Critical couplings of the tail 1/r⁴ with interior 2/r − 1 in four dimensions, from Birman–Schwinger traces

In the continuum in four dimensions, H = −∇² − g v(r) (ħ = 1, mass ½), with v(r) = 2/r − 1 for r < 1 and v(r) = 1/r⁴ beyond. Bound states with ℓ = 0 appear at couplings g₁ < g₂ < …. Bound the first two from the sums Tₙ = Σⱼ gⱼ⁻ⁿ, then repeat for ℓ = 1 and for ℓ = 2.

Bounds are rounded outwards (lower ones down, upper ones up). Percentages come from the printed numbers.

At zero energy and r < 1 the radial function is f, with f″ + 3f′/r = −g v f and f(0) = 1, and for r > 1 the decaying radial function is h/r², with h″ − h′/r = −g v h and h(∞) = 1. They match when the Jost function D(g) = f h + (f′h − f h′)/2, at r = 1, vanishes. In f = Σ(−g)ⁿfₙ and h = Σ(−g)ⁿhₙ, each order multiplies by v and then turns r^p into r^(p+2)/((p + 2)(p + 4)) inside, and r^(−p) into r^(2−p)/((p − 2)p) outside. With D = Σ(−g)ⁿdₙ:

f₁ = 2r/3 − r²/8 and h₁ = 1/(8r²), so at r = 1, f₁ = 13/24, f₁′ = 5/12, h₁′ = −1/4
d₁ = 3/4 + 1/4 = 1
f₂ = r²/6 − 11r³/180 + r⁴/192 and h₂ = 1/(192r⁴), so at r = 1, f₂ = 319/2880, f₂′ = 41/240, h₂′ = −1/48
d₂ = 113/576 + 31/192 + 1/64 = 215/576 ≈ 0.3732639
f₃ = r³/45 − 13r⁴/1080 + 103r⁵/50400 − r⁶/9216 and h₃ = 1/(9216r⁶), so at r = 1, f₃ = 58643/4838400, f₃′ = 13589/483840, h₃′ = −1/1536
d₃ = 1507/57600 + 221/5760 + 11/1152 + 1/2304 = 1073/14400 ≈ 0.07451389
d₄ = 7592369/812851200, d₅ ≈ 0.0008067226, d₆ ≈ 0.00005102983

Decimals are shown rounded, and later steps use unrounded values. D is the determinant Π(1 − g/gⱼ) of a positive kernel, so T₁ = d₁, T₂ = d₁T₁ − 2d₂, and so on by Newton's identities:

T₂ = 1 − 215/288 = 73/288 ≈ 0.2534722
T₃ = 73/288 − 215/576 + 1073/4800 = 83/800 = 0.10375
T₄ = 83/800 − 15695/165888 + 1073/14400 − 7592369/203212800 = 235169/5080320 ≈ 0.04629019
T₅ ≈ 0.02114446, T₆ ≈ 0.009729829

Positivity means Tₙ^(−1/n) < g₁ < Tₙ₋₁/Tₙ. By Bonferroni's inequalities, the first zero of D cut off at order n is a lower bound for odd n and an upper one for even n. A validated node count gives 2.165012 < g₁ < 2.165013, and brackets give each printed bound's relative error, from the middle of that interval.

n | Tₙ^(−1/n) | Tₙ₋₁/Tₙ | zero at order n
1 | 1.00 (54%) | none | 1.00 (54%)
2 | 1.98 (8.5%) | 3.95 (82%) | none
3 | 2.128 (1.7%) | 2.45 (13%) | 1.73 (20%)
4 | 2.1558 (0.43%) | 2.242 (3.6%) | none
5 | 2.1625 (0.12%) | 2.190 (1.2%) | 2.131 (1.6%)
6 | 2.16429 (0.033%) | 2.1732 (0.38%) | 2.1691 (0.19%)

Four traces also define a 2×2 Ritz problem, (T₁ − gT₂)(T₃ − gT₄) = (T₂ − gT₃)², or g² − 20.62745g + 40.75648 = 0. Its roots G₁ ≈ 2.21333 and G₂ ≈ 18.414 give g₁ ≤ 2.214, 1.6 times closer than T₃/T₄, and g₂ ≤ 18.5. Taking G₂⁻⁴ ≈ 8.70×10⁻⁶ out of T₄ raises that trace's bound from 2.15589 to g₁ ≥ 2.15599, which removes 1.1% of its error. Taking G₁⁻² ≈ 0.20413 out of T₂ gives g₂ ≥ 4.50, which is 26% below the node count's g₂ ≈ 6.1205.

For ℓ = 1, the divisors are (p + 2)(p + 6) and (p − 2)(p + 2), and D = f h + (f′h − f h′)/4:
f₁ = 2r/5 − r²/12 and h₁ = 1/(12r²), so at r = 1, f₁ = 19/60, f₁′ = 7/30, h₁′ = −1/6
d₁ = 3/8 + 1/8 = 1/2 = 0.5
f₂ = r²/15 − 17r³/630 + r⁴/384 and h₂ = 1/(384r⁴), so at r = 1, f₂ = 341/8064, f₂′ = 211/3360, h₂′ = −1/96
d₂ = 167/2880 + 2/45 + 1/192 = 31/288 ≈ 0.1076389
f₃ = 2r³/315 − 19r⁴/5040 + 649r⁵/907200 − r⁶/23040 and h₃ = 1/(23040r⁶), so at r = 1, f₃ = 3371/1036800, f₃′ = 5287/725760, h₃′ = −1/3840
d₃ = 909/179200 + 709/107520 + 83/46080 + 1/9216 = 391/28800 ≈ 0.01357639
d₄ = 74533/65028096
T₂ = 1/4 − 31/144 = 5/144 ≈ 0.03472222
T₃ = 5/288 − 31/576 + 391/9600 = 41/9600 ≈ 0.004270833
T₄ = 41/19200 − 155/41472 + 391/57600 − 74533/16257024 = 244459/406425600 ≈ 0.0006014852
Then g² − 57.63944g + 351.5402 = 0, so 6.38 ≤ g₁ ≤ 6.94 and, from T₃, 9.2 ≤ g₂ ≤ 50.8.

For ℓ = 2, the divisors are (p + 2)(p + 8) and (p − 2)(p + 4), and D = f h + (f′h − f h′)/6:
f₁ = 2r/7 − r²/16 and h₁ = 1/(16r²), so at r = 1, f₁ = 25/112, f₁′ = 9/56, h₁′ = −1/8
d₁ = 1/4 + 1/12 = 1/3 ≈ 0.3333333
f₂ = r²/28 − 23r³/1512 + r⁴/640 and h₂ = 1/(640r⁴), so at r = 1, f₂ = 2669/120960, f₂′ = 323/10080, h₂′ = −1/160
d₂ = 221/8064 + 109/5376 + 1/384 = 811/16128 ≈ 0.05028522
f₃ = r³/378 − 5r⁴/3024 + 1109r⁵/3326400 − r⁶/46080 and h₃ = 1/(46080r⁶), so at r = 1, f₃ = 69389/53222400, f₃′ = 1691/591360, h₃′ = −1/7680
d₃ = 4307/2419200 + 901/414720 + 67/107520 + 1/23040 = 16763/3628800 ≈ 0.004619433
d₄ ≈ 0.0002929378
T₂ = 1/9 − 811/8064 = 85/8064 ≈ 0.01054067
T₃ = 85/24192 − 811/48384 + 16763/1209600 = 41/67200 ≈ 0.0006101190
T₄ = 41/201600 − 68935/130056192 + 16763/10886400 − 15715577/13412044800 ≈ 0.00004139303
Then g² − 114.9862g + 1440.208 = 0, so 12.46 ≤ g₁ ≤ 14.4 and, from T₃, 15.5 ≤ g₂ ≤ 100.7.

In these two cases node counts give g₁ ≈ 6.5049 and 12.939, and g₂ ≈ 12.899 and 21.840, so g₂/g₁ goes from 2.83 to 1.98 and 1.69. Bargmann's 1/T₁ now falls short of g₁ by 69% and 77%, and T₂^(−1/2) by 17% and 25%. These intervals don't order the second ℓ = 0 level and the first ℓ = 2 level, which the node count puts at g ≈ 6.1205 and 12.939.